The ground-state spin of spins 2 on a polyhedron of 7 triangles, 3 quadrilaterals and 1 nonagon

All 12 sites have spin s = 2. H = Σ J Sᵢ·Sⱼ over 21 bonds:
J = 4 on 1–8, 3–8, 4–7, 6–7, 7–8, 7–9, 8–9, 9–10, 9–12
J = 1 on 1–2, 1–10, 2–3, 2–8, 3–4, 4–5, 5–6, 5–7, 6–12, 9–11, 10–11, 11–12
Without diagonalizing, which total spin from 0 to 24 has the least energy E(S)? M is the total Sᶻ.

Bounds are rounded outwards (lower ones down, upper ones up). Differences and the percentage come from the printed bounds.

Lieb–Mattis fails on the loop 1–2–8–1, with its 3 antiferromagnetic bonds. A best collinear state turns 2, 4, 6, 8, 9, 11 down and frustrates 1–10, 2–8, 5–7, 8–9, 9–11, for an energy −192 + 2×32 = −128 and |M| = 0.

S(A) sums the spins on the sites A, and a ⊗ b → c gives the sizes of two spins and of their sum. In a coupled state Sᵢ acts as gᵢS(A) (projection theorem), with g = 1 at first. Joining A to B adds the energy K times the product S(A)·S(B), where K = Σ J gᵢgⱼ over the bonds between them:
  Align S(1,3) to 4: g = 1/2.
  Align S(2,8) to 4: g = 1/2, inner bonds 1×4 = 4.
  Align S(4,6,11) to 6: g = 1/3.
  Align S(7,10,12) to 6: g = 1/3.
  S(1,3) with S(2,8), 4 ⊗ 4 → 0: product (0 − 20 − 20)/2 = −20, K = 2×1×(1/2)×(1/2) + 2×4×(1/2)×(1/2) = 2.5, energy −50.
  S(7,10,12) with S₉, 6 ⊗ 2 → 4: product (20 − 42 − 6)/2 = −14, K = 3×4×(1/3) = 4, energy −56; g scales by (42 − 14)/20 = 7/5 and −2/5.
  S₅ with S(7,9,10,12), 2 ⊗ 4 → 6: product (42 − 6 − 20)/2 = 8, K = 1×(7/15) = 7/15, energy 56/15; g scales by (6 + 8)/42 = 1/3 and 2/3.
  S(4,6,11) with S(5,7,9,10,12), 6 ⊗ 6 → 0: product (0 − 42 − 42)/2 = −42, K = 2×1×(1/3)×(1/3) + 2×4×(14/45)×(1/3) + 3×1×(14/45)×(1/3) + 1×(−4/15)×(1/3) = 172/135, energy −2408/45.
So min E ≤ 4 − 50 − 56 + 56/15 − 2408/45 = −1366/9, with S = 0. A matrix-product state certifies E(0) ≤ −164.49. Any sector with a lower bound above that is out.

Split H − 5.5M into solvable pieces, whose minima add up to a lower bound. M′ is a piece's own M:
  S₁·S₁₀ − 2M′ is least at 2 ⊗ 2 → 1: −5 − 2×1 = −7; likewise S₃·S₄ and S₆·S₁₂
  3 S₇·S(4,6) is least at 2 ⊗ 4 → 2: 3×(−10) = −30; likewise S₈·S(1,3) and S₉·S(10,12)
  0.25 S(1,2,8)² − 1.5M′ is least at spin 2: 0.25×6 − 1.5×2 = −1.5; likewise S(2,3,8)², S(4,5,7)², S(5,6,7)², S(9,10,11)² and S(9,11,12)²
  2 S(7,8,9)² − 0.5M′ is least at spin 0: 2×0 − 0.5×0 = 0
  0.5 S(1,3)·S(2,8) − 2M′ is least at 4 ⊗ 4 → 3: 0.5×(−14) − 2×3 = −13; likewise S(4,6)·S(5,7) and S(9,11)·S(10,12)
Bonds in several pieces get their full J: 2×0.5 = 1 on 1–2, 2–8; 3 + 2×0.5 = 4 on 1–8 (and bonds equivalent by symmetry). The pieces' fields total 2×2 + 1.5 = 5.5 on 1, 3, 4, 6, 10, 12; 2 + 2×1.5 = 5 on 2, 5, 11; 2 + 2×1.5 + 0.5 = 5.5 on 7, 8, 9. The field missing on single spins costs at most 3×0.5×2 = 3. Subtract the squares' s(s+1) terms, 63. The sum is −3×7 − 3×30 − 6×1.5 − 3×13 − 3 − 63 = −225, so at M = S, E(S) ≥ −225 + 5.5S. That reaches −164.49 at S ≈ 11.002, and excludes S ≥ 12.

A moment bound minimizes ⟨H⟩ requiring only ⟨O†O⟩ ≥ 0 for spin polynomials O of a given degree (at degree 3, scalars and vectors on connected sites), and that S² acts as S(S+1) in the moments used. Optimality adds two facts about a sector's lowest state: ⟨[H, Sᵢ·Sⱼ×Sₖ]⟩ = 0, and ⟨[O, [H, O]]⟩ ≥ 0 for O = Σ c Sᵢ·Sⱼ. Certified bounds on E(S) (costs are for S = 0), with a dash where one wasn't run:
S | multiplets | degree 1 (14 moments, <0.1 s) ≥ | degree 2 (408, 0.6 s) ≥ | + optimality (408, 0.8 s) ≥ | + degree 3 (2207, 11 s) ≥ | trial ≤
0 | 383,251 | −209.20 | −166.86 | −166.37 | −164.81 | −164.49
1 | 1,106,886 | −208.87 | −166.59 | −166.10 | −164.56 | −163.94
2 | 1,709,566 | −208.19 | −165.96 | −165.46 | −163.94 | –
3 | 2,134,286 | −207.13 | −164.91 | −164.40 | – | –
4 | 2,353,626 | −205.62 | −163.30 | – | – | –
5 | 2,371,666 | −203.59 | −161.05 | – | – | –
6 | 2,219,426 | −200.97 | −158.09 | – | – | –
7 | 1,945,581 | −197.68 | −154.38 | – | – | –
8 | 1,605,251 | −193.64 | −149.86 | – | – | –
9 | 1,249,666 | −188.80 | −144.51 | – | – | –
10 | 918,786 | −183.11 | −138.28 | – | – | –
11 | 637,846 | −176.51 | −131.09 | – | – | –
The spins not listed are already excluded.

Degree 1 removes none; degree 2 removes S = 4 to 11; optimality removes S = 3; degree 3 removes S = 2. E(0) is enclosed to 0.32 (0.19% of 164.49). The bounds don't decide between S = 0 and 1. The trial energy for S = 1 is 0.55 above that for 0, and E(1) is enclosed to 0.62.

Uncertified, symmetrized ⟨Sᵢ·Sⱼ⟩ at S = 0 in the last relaxation (trial state in brackets), for one bond of each symmetry class: −4.63 (−4.63) on 1–2, −4.73 (−4.73) on 1–8, −3.03 (−3.00) on 1–10, 3.81 (3.82) on 2–8, −2.15 (−2.13) on 7–8.